The ground-state spin of Cr₉ as a triangular cupola

All 9 sites are Cr³⁺ (s = 3/2). H = Σ J Sᵢ·Sⱼ over 15 bonds (model values, cm⁻¹):
J = 16 on 1–2, 1–6, 1–7, 2–3, 2–7, 3–4, 3–8, 4–5, 4–8, 5–6, 5–9, 6–9, 7–8, 7–9, 8–9
Without diagonalizing, which total spin from 1/2 to 27/2 has the least energy E(S)? M is the total Sᶻ.

Bounds are rounded outwards (lower ones down, upper ones up) unless marked “about”. Differences and the percentage come from the printed bounds.

Lieb–Mattis fails on the loop 1–2–7–1, with its 3 antiferromagnetic bonds. A best collinear state turns 2, 4, 6, 7 down and frustrates 2–7, 3–8, 5–9, 8–9, for an energy −540 + 2×144 = −252 and |M| = 3/2.

S(A) sums the spins on the sites A, and a ⊗ b → c gives the sizes of two spins and of their sum. In a coupled state Sᵢ acts as gᵢS(A) (projection theorem), with g = 1 at first. Joining A to B adds the energy K times the product S(A)·S(B), where K = Σ J gᵢgⱼ over the bonds between them:
  Align S(5,8) to 3: g = 1/2.
  Align S(6,7) to 3: g = 1/2.
  S₂ with S₃, 3/2 ⊗ 3/2 → 0: product (0 − 3.75 − 3.75)/2 = −3.75, K = 16, energy −60.
  S₄ with S(5,8), 3/2 ⊗ 3 → 3/2: product (3.75 − 3.75 − 12)/2 = −6, K = 2×16×(1/2) = 16, energy −96; g scales by (3.75 − 6)/3.75 = −3/5 and 8/5.
  S₁ with S(6,7), 3/2 ⊗ 3 → 3/2: product (3.75 − 3.75 − 12)/2 = −6, K = 2×16×(1/2) = 16, energy −96; g scales by (3.75 − 6)/3.75 = −3/5 and 8/5.
  S(1,6,7) with S(4,5,8), 3/2 ⊗ 3/2 → 2: product (6 − 3.75 − 3.75)/2 = −0.75, K = 2×16×(4/5)×(4/5) = 20.48, energy −15.36; g scales by 1/2 and 1/2.
  S(1,4…8) with S₉, 2 ⊗ 3/2 → 1/2: product (0.75 − 6 − 3.75)/2 = −4.5, K = 4×16×(2/5) = 25.6, energy −115.2.
So min E ≤ −60 − 2×96 − 15.36 − 115.2 = −382.56, with S = 1/2 carried by S(1,4…9). A matrix-product state certifies E(1/2) ≤ −417.36. Any sector with a lower bound above that is out.

Split H − 48M into solvable pieces, whose minima add up to a lower bound. M′ is a piece's own M:
  16 S₁·S₆ − 24M′ is least at 3/2 ⊗ 3/2 → 1: 16×(−2.75) − 24×1 = −68; likewise S₂·S₃ and S₄·S₅
  8 S(1,2,7)² − 24M′ is least at spin 1/2: 8×0.75 − 24×(1/2) = −6; likewise S(3,4,8)² and S(5,6,9)²
  8 S(7,8,9)² − 24M′ is least at spin 1/2: 8×0.75 − 24×(1/2) = −6
The pieces' fields total 2×24 = 48 on every site. Subtract the squares' s(s+1) terms, 360. The sum is −3×68 − 3×6 − 6 − 360 = −588, so at M = S, E(S) ≥ −588 + 48S. That reaches −417.36 at S ≈ 3.56, and excludes S ≥ 9/2.

A moment bound minimizes ⟨H⟩ requiring only ⟨O†O⟩ ≥ 0 for spin polynomials O of a given degree (at degree 3, scalars and vectors on connected sites), and that S² acts as S(S+1) in the moments used. Optimality adds two facts about a sector's lowest state: ⟨[H, Sᵢ·Sⱼ×Sₖ]⟩ = 0, and ⟨[O, [H, O]]⟩ ≥ 0 for O = Σ c Sᵢ·Sⱼ. Certified bounds on E(S) (costs are for S = 1/2), with a dash where one wasn't run:
S | multiplets | degree 1 (8 moments, <0.1 s) ≥ | degree 2 (132, <0.1 s) ≥ | + optimality (132, 0.2 s) ≥ | + degree 3 (779, 1 s) ≥ | trial ≤
1/2 | 2400 | −536.51 | −436.61 | −433.55 | −425.43 | −417.36
3/2 | 4269 | −522.51 | −422.68 | −419.56 | −412.17 | −403.69
5/2 | 5256 | −499.17 | −398.29 | – | – | –
7/2 | 5300 | −466.51 | −363.64 | – | – | –
The spins not listed are already excluded.

Degree 1 removes none; degree 2 removes S = 5/2 and 7/2; optimality removes none; degree 3 removes S = 3/2. E(1/2) is enclosed to 8.07 cm⁻¹ (1.9% of 417.36). So the ground state has S = 1/2, and not the collinear 3/2. The lowest level of another spin lies between −412.17 + 417.36 = 5.19 and −403.69 + 425.43 = 21.74 cm⁻¹ higher. In H − hM, no higher spin crosses before h = 5.19 cm⁻¹, about 5.6 T at g = 2 (0.9337 cm⁻¹ per tesla).

Uncertified, symmetrized ⟨Sᵢ·Sⱼ⟩ at S = 1/2 in the last relaxation (trial state in brackets), for one bond of each symmetry class: −1.32 (−1.28) on 1–2, −3.00 (−3.00) on 1–6, −1.52 (−1.48) on 1–7, −1.51 (−1.46) on 7–8.